Lehmann's bounds on two ¹A₁ levels of BeH₄⁶⁺ (square pyramid, R = 1.5 bohr)

Two electrons move in the continuum around fixed nuclei: Be is the apex of a square pyramid with every edge R, and H(1), H(2), H(3) and H(4) go round its base, where R = 1.5. In atomic units Ĥ = h₁ + h₂ + 1/r₁₂, with h = −∇²/2 − 4/r_Be − 1/r_H(1) − 1/r_H(2) − 1/r_H(3) − 1/r_H(4). Energies omit the nuclear repulsion, 4·1/1.5 + 4·4/1.5 + 2·1/2.121 ≈ 14.276. The point group is C4v, with Be at (0, 0, 0.53) and H(1) at (1.06, 0, −0.53) and the others placed by symmetry. In the sector ¹A₁ (totally symmetric), the levels are E₀ ≤ E₁ ≤ …, with each multiplet counted once. Enclose the lowest few together.

Energy bounds are rounded outwards (lower ones and ρ down, upper ones up), and certified gaps are rounded up. The height above E₀ and its percentage come from the printed bounds.

The states of h below −1.48 are counted by the eigenvalues above 1 of its Birman–Schwinger kernel. Expanding that in 1925 Sturmians, with a bound on the rest, shows that eigenvalue number 30 is at most 0.965, so there are only 29: 9×a₁ + 7×e + 3×b₁ + 3×b₂. Gaussian orbitals |i⟩ approximate those, and 4×a₁ + b₁ + 2×e + b₂ more allow for correlation. Bounds on their residuals prove h ≥ Σ eᵢ|i⟩⟨i| − 1.48(1 − P), where P projects on all 39. These are the main ones used below, with their radius about the centre of charge, their mean inverse distance from each kind of centre (which shows where they sit) and their e:

orbital | √⟨r²⟩ | ⟨1/r_Be⟩ | ⟨1/r_H(1)⟩ | e
1a₁ | 0.669 | 3.98 | 0.67 | −10.682
2a₁ | 1.08 | 1.06 | 0.91 | −5.463
3a₁ | 1.57 | 1.11 | 0.53 | −3.965
4a₁ | 1.7 | 0.79 | 0.67 | −3.229
5a₁ | 2.0 | 0.68 | 0.57 | −2.814
6a₁ | 2.9 | 0.56 | 0.38 | −2.176
7a₁ | 2.6 | 0.52 | 0.49 | −2.041

Without repulsion a configuration has its bare energy, the sum of its e. A state with an electron outside P is only known to lie above −10.682 − 1.48 = −12.162, a ceiling on every bound from these orbitals. Bazley's projection restores part of the repulsion: by Cauchy–Schwarz, 1/r₁₂ is at least the operator that is (Q r₁₂ Q)⁻¹ on a set Q of configurations and 0 elsewhere, so that replacement lowers every level.

Alone in Q, a configuration is lifted by 1/⟨r₁₂⟩, which is less than its true ⟨1/r₁₂⟩, while the others stay at their bare energies. The lowest few are:

sector | configuration | bare | ⟨r₁₂⟩ | bare + 1/⟨r₁₂⟩ | ⟨1/r₁₂⟩
¹A₁ | (1a₁)² | −10.682 − 10.682 = −21.364 | 0.5498 | −19.55 | 2.49
¹A₁ | 1a₁ 2a₁ | −10.682 − 5.463 = −16.145 | 1.278 | −15.36 | 1.05
¹A₁ | 1a₁ 3a₁ | −10.682 − 3.965 = −14.647 | 1.278 | −13.86 | 1.08
¹A₁ | 1a₁ 4a₁ | −10.682 − 3.229 = −13.911 | 1.823 | −13.36 | 0.789
¹A₁ | 1a₁ 5a₁ | −10.682 − 2.814 = −13.496 | 1.986 | −12.99 | 0.659
¹A₁ | 1a₁ 6a₁ | −10.682 − 2.176 = −12.858 | 2.522 | −12.46 | 0.563
¹A₁ | 1a₁ 7a₁ | −10.682 − 2.041 = −12.723 | 2.616 | −12.34 | 0.510

That projection supplies a ρ ≤ Eₙ. Take the lowest n Ritz functions ψ of K correlated Gaussians, with upper bounds λ and residuals r = (Ĥ − λ)ψ. If their matrix of (Ĥ − x)(Ĥ − ρ) has k negative eigenvalues, then at least k levels lie between x and ρ, so Eₙ₋ₖ > x. That is Lehmann's bound. Even with half its kinetic energy, h is certified to stay above −21. So with T the electrons' kinetic energy and any s > 0, Ĥ + c ≥ (T + s)/2 for c = 42 + s/2. Dividing the product by Ĥ + c gives a weighted bound, in which (ρ + c)μ takes the place of ‖r‖² when x is near λ, for a certified μ ≥ 2⟨r|(T + s)⁻¹|r⟩. For comparison, "one by one" estimates the gap from applying that to single functions from the top down, each taking as its ρ the better of the result for the level above and Bazley's bound on it.

¹A₁ has 13·14/2 (a₁⊗a₁) + 9·10/2 (e⊗e) + 4·5/2 (b₁⊗b₁) + 4·5/2 (b₂⊗b₂) = 156 configurations. With Q made from the lowest orbitals:

orbitals | size of Q | E₀ ≥ | E₁ ≥ | E₂ ≥
1 | 1 | −19.546 | −16.145 | −14.647
2 | 3 | −19.510 | −15.335 | −14.647
4 | 4 | −19.507 | −15.330 | −14.647
5 | 7 | −19.478 | −15.326 | −13.911
8 | 10 | −19.474 | −15.325 | −13.911
11 | 20 | −19.452 | −15.278 | −13.826
16 | 38 | −19.441 | −15.271 | −13.795
29 | 85 | −19.431 | −15.262 | −13.792
34 | 118 | −19.395 | −15.248 | −13.756
39 | 156 | −19.240 | −15.207 | −13.721

Take n = 2, ρ = −13.721, s = 10 and c = 47. In brackets is each Ritz value's gap to its weighted lower bound, with both rounded outwards:

K | λ₀ | λ₁ | seconds
4 | −18.721 (8.122) | −14.819 (7.520) | 0.6
8 | −18.993 (0.563) | −15.039 (4.117) | 1.3
16 | −19.024 (0.117) | −15.138 (0.926) | 3.0
32 | −19.030 (0.024) | −15.159 (0.126) | 9.3
64 | −19.0317 (0.0025) | −15.162 (0.014) | 32
128 | −19.03190 (0.00018) | −15.1622 (0.0015) | 120

At K = 128, the certified gaps compare with the estimates from the matrix's diagonal alone:

level | ‖r‖²/(ρ − λ) | unweighted gap | μ(ρ + c)/(ρ − λ) | weighted gap | one by one
E₀ | 2.04/5.31090 ≈ 0.38 | 0.39 | 2.80×10⁻⁵·33.279/5.31090 ≈ 0.00018 | 0.00018 | 0.00023
E₁ | 2.39/1.4412 ≈ 1.7 | 1.7 | 6.14×10⁻⁵·33.279/1.4412 ≈ 0.0014 | 0.0015 | 0.0014

level | leading configurations (uncertified) | best enclosure | height above E₀
E₀ | (1a₁)² 98% | [−19.03208, −19.03190] | —
E₁ | 1a₁ 2a₁ 96% | [−15.1637, −15.1622] | [3.86820, 3.86988] (±0.022%)